Certifying the spin gap of a C₁₂H₁₀ non-Kekulé diradical with two squares in the Hubbard model

The molecule is C₁₂H₁₀, with the SMILES [CH2]C1=CC([CH2])=C1C1=CC(C=C)=C1. Its 12 carbons, numbered in that order, have one π orbital each, and the 13 bonds are 1–2–3–4–5, 6–7–8–9–10–11, 2–6, 4–6, 7–12 and 9–12. The Hamiltonian is H = −t Σ hᵢⱼ + U Σ nᵢ↑nᵢ↓, where hᵢⱼ = Σσ (c†ᵢσ cⱼσ + h.c.) hops along a bond. Here t = 1 and U = 2, so energies are in units of t.

For 12 π electrons in this finite lattice model, E(S) is the lowest energy with total spin S. Which spin lies lowest, and by how much?

Bounds are rounded outwards (lower ones down, upper ones up). Gaps and ratios come from the rounded numbers.

The Hückel levels are ±2.476, ±2.070, ±1.193, ±1, ±0.400 and 0 (twice), so 12 free electrons leave an open shell, with two in the two orbitals at 0. That level is spanned by |1⟩ − |3⟩ + |5⟩ and |8⟩ − |12⟩, which share no atom. Atoms 1, 3, 5, 6, 8, 10 and 12 form one sublattice, against five in the other, so Lieb's theorem gives S = 1, but not the size of the gap. The table has the first four of the seven possible spins.

S | multiplets | free electrons | E(S) ≤ (Lanczos vector)
0 | 226,512 | −14.28 | −9.6155
1 | 382,239 | −14.28 | −9.6448
2 | 196,625 | −13.48 | −9.1572
3 | 44,044 | −11.48 | −7.8338

The trial states suggest Δ = E(0) − E(1) ≈ 0.0293, but a positive lower bound on Δ needs a lower bound on E(0) above −9.6448. We minimize ⟨H⟩ over moments for which ⟨A†B⟩ is a positive semidefinite matrix, and verify the dual solution in interval arithmetic. The sector enters as ⟨A†Z⟩ = 0 for Z = Σnᵢ − 12 and the total Sᶻ − S and S⁺, which annihilate a multiplet's top state. Moments are averaged over particle–hole conjugation and the four permutations of the atoms that preserve H. Rung 0 draws A and B from 1, cᵢσ, nᵢ, nᵢ↑nᵢ↓, cᵢ↑cᵢ↓ and the spins Sᵢ, and each later rung adds a family, all together with adjoints, spin-rotated images and i ↔ j.

rung | added | moments | seconds | E(0) ≥ | E(1) ≥ | Δ ≥ | Δ ≤
0 | – | 190 and 335 | 0.3 | −14.2797 | −14.2797 | −4.6349 | 4.6642
1 | nᵢ↓cᵢ↑ on the 12 atoms | 246 and 452 | 0.4 | −10.4161 | −10.2325 | −0.7713 | 0.6170
2 | Sᶻᵢcⱼ↑ + S⁻ᵢcⱼ↓ on the 13 bonds | 435 and 863 | 1.6 | −9.9590 | −9.8899 | −0.3142 | 0.2744
3 | Sᶻᵢcₖ↑ + S⁻ᵢcₖ↓ on the 15 pairs i, k two bonds apart | 793 and 1633 | 6.2 | −9.8064 | −9.7823 | −0.1616 | 0.1668
4 | c†ⱼ↓cᵢ↑cᵢ↓ on the 13 bonds | 1197 and 2480 | 13 | −9.7986 | −9.7746 | −0.1538 | 0.1591
5 | nᵢcⱼ↑ on the 13 bonds | 1675 and 3493 | 34 | −9.7641 | −9.7377 | −0.1193 | 0.1222

No rung proves Δ > 0: the last leaves 0.1486 between the bounds on E(0), which is 5.1 times the expected gap. The differences of each rung's two lower bounds, −0.1836, −0.0691, −0.0241, −0.0240 and −0.0264 from rung 1 on, are only estimates, and rungs 1, 2, 3, 4 and 5 have the sign opposite to the trial states'.

Fixing Sᶻ = 0 alone could never prove this order, since the triplet has such a component too. At rung 3 the bound with no condition on the spin is −9.8191, against −9.8064 for S = 0.

Some uncertified moments at rung 5, beside the symmetry-averaged trial states', are:

moment | S = 0, optimum | S = 0, trial | S = 1, optimum | S = 1, trial
⟨Sᶻ₁⟩ | 0.000 | 0.000 | 0.186 | 0.215
⟨Sᶻ₂⟩ | 0.000 | 0.000 | −0.049 | −0.063
⟨Sᶻ₃⟩ | 0.000 | 0.000 | 0.212 | 0.232
⟨Sᶻ₆⟩ | 0.000 | 0.000 | 0.071 | 0.077
⟨Sᶻ₇⟩ | 0.000 | 0.000 | −0.044 | −0.067
⟨Sᶻ₈⟩ | 0.000 | 0.000 | 0.274 | 0.281
⟨Sᶻ₉⟩ | 0.000 | 0.000 | −0.053 | −0.079
⟨Sᶻ₁₀⟩ | 0.000 | 0.000 | 0.021 | 0.029
⟨h₁₂⟩ | 1.352 | 1.377 | 1.362 | 1.380
⟨h₂₃⟩ | 0.933 | 0.946 | 0.920 | 0.929
⟨h₂₆⟩ | 0.723 | 0.668 | 0.720 | 0.688
⟨h₆₇⟩ | 1.293 | 1.358 | 1.277 | 1.327
⟨h₇₈⟩ | 0.796 | 0.767 | 0.806 | 0.783
⟨h₈₉⟩ | 0.991 | 1.025 | 0.979 | 1.000
⟨h₉,₁₀⟩ | 0.883 | 0.844 | 0.893 | 0.860
⟨h₁₀,₁₁⟩ | 1.578 | 1.615 | 1.568 | 1.601
electrons per orbital at −1.000 | 1.903 | 1.896 | 1.897 | 1.896
electrons per orbital at −0.400 | 1.779 | 1.852 | 1.742 | 1.800
electrons per orbital at 0.000 | 1.000 | 1.000 | 1.000 | 1.000
electrons per orbital at 0.400 | 0.221 | 0.148 | 0.258 | 0.200

For other values of U the first rungs give these lower bounds on Δ.

U | E(1) ≤ | E(0) ≤ | difference | rung 1 | rung 2 | rung 3 | rung 4
1 | −11.725 | −11.719 | 0.006 | −0.367 | −0.155 | −0.078 | −0.073
4 | −6.750 | −6.643 | 0.107 | −1.286 | −0.498 | −0.240 | −0.231
8 | −3.982 | −3.819 | 0.163 | −1.350 | −0.449 | −0.157 | −0.151
16 | −2.116 | −2.020 | 0.096 | −0.936 | −0.264 | −0.055 | −0.053